Counting the levels of ClLi¹⁹⁺ under −20.48 at R = 2.5

An electron in ℝ³ has H = −½Δ − 17/r_A − 3/r_B in atomic units, with A and B fixed 2.5 apart. How many states, not counting spin, lie below E = −20.48?

Intervals for energies are rounded outwards (lower ends down, upper ends up). The percentage comes from the printed numbers.

The united atom, of charge 20, has n < 25/8 there, or 1 + 4 + 9 = 14 states. Separate atoms, each shifted by the other charge over R, have 1 + 4 = 5 on A under −482/25 and 0 on B under −342/25. The classical phase space holds 6.90. None of this is a proof.

With ξ = (r_A+r_B)/2.5, η = (r_B−r_A)/2.5 and axial angular momentum ±m, 2r_Ar_B(H + 20.48) splits into
X = −∂(ξ²−1)∂ + m²/(ξ²−1) + 64(ξ²−1) − 50ξ and Y = −∂(1−η²)∂ + m²/(1−η²) + 64(1−η²) − 35η.
Its positive prefactor keeps the number of negative directions, so each pair of eigenvalues with αᵢ + βⱼ < 0 is one level under −20.48, whose united-atom name has l = j+m and n = i+l+1. On Laguerre and Legendre series X and Y are diagonal plus squares. Dropping all squares gives αᵢ ≥ 16(2i+m+1) − m²/4 − 56.640625 and βⱼ ≥ l(l+1) − 35. Keeping the squares among the first N and L coefficients raises these floors, and setting the other coefficients to zero gives ceilings. That brackets the number of levels at each m:
N | L | m=0 | m=1 | m≥2 | states | time
0 | 0 | 0–19 | 0–11 | 0–9 | 0–59 | 1 ms
2 | 3 | 2–13 | 1–8 | 0–4 | 4–37 | 7 ms
3 | 5 | 3–8 | 1–4 | 0–1 | 5–18 | 7 ms
4 | 7 | 3–4 | 1–2 | 0 | 5–8 | 9 ms
5 | 9 | 3 | 1 | 0 | 5 | 10 ms

Here are the eigenvalues, each certified to a unit in its last place, and the last β with which each α has a negative sum. All of them grow with m, so the first empty m ends the list.
m = 0: α = −36.3, −6.4, 27.5, …; β = −17.9, 14.6, 42.7, …. −36.3 pairs up to 14.6 (1sσ, 2pσ); −6.4 pairs up to −17.9 (2sσ).
m = 1: α = −22.4, 9.6, …; β = −0.6, 29.8, …. −22.4 pairs up to −0.6 (2pπ).
m = 2: α = −8.4, …; β = 16.7, …. No sum is negative.
That makes exactly 3 + 2×(1) = 5 states.

Compared with the united atom, 3sσ, 3pσ, 3pπ, 3dσ, 3dπ and 3dδ have risen above −20.48. The last level in is 2sσ, in [−37.3, −37.2], and the first out is 3dσ, in [−17.6, −17.5]. Phase space was 38% too high.

At R = 1.25, X's last terms become 16(ξ²−1) − 25ξ, and Y's 16(1−η²) − 17.5η.
m = 0: α = −19.45, −5.33, 12.65, …; β = −8.40, 8.14, 19.38, 22.51, …. −19.45 pairs up to 19.38 (1sσ to 3dσ); −5.33 pairs up to −8.40 (2sσ).
m = 1: α = −13.5, 2.8, …; β = 0.8, 15.4, …. −13.5 pairs up to 0.8 (2pπ).
m = 2: α = −7.4, …; β = 10.3, …. No sum is negative.
That makes exactly 4 + 2×(1) = 6 states. From R = 2.5, the list gains 3dσ.

At R = 5, X's last terms become 256(ξ²−1) − 100ξ, and Y's 256(1−η²) − 70η.
m = 0: α = −70.2, −8.4, 57.4, …; β = −36.8, 27.6, 87.8, …. −70.2 pairs up to 27.6 (1sσ, 2pσ); −8.4 pairs up to −36.8 (2sσ).
m = 1: α = −40.3, 23.6, …; β = −3.6, 58.8, …. −40.3 pairs up to −3.6 (2pπ).
m = 2: α = −10.4, …; β = 29.6, …. No sum is negative.
That makes exactly 3 + 2×(1) = 5 states.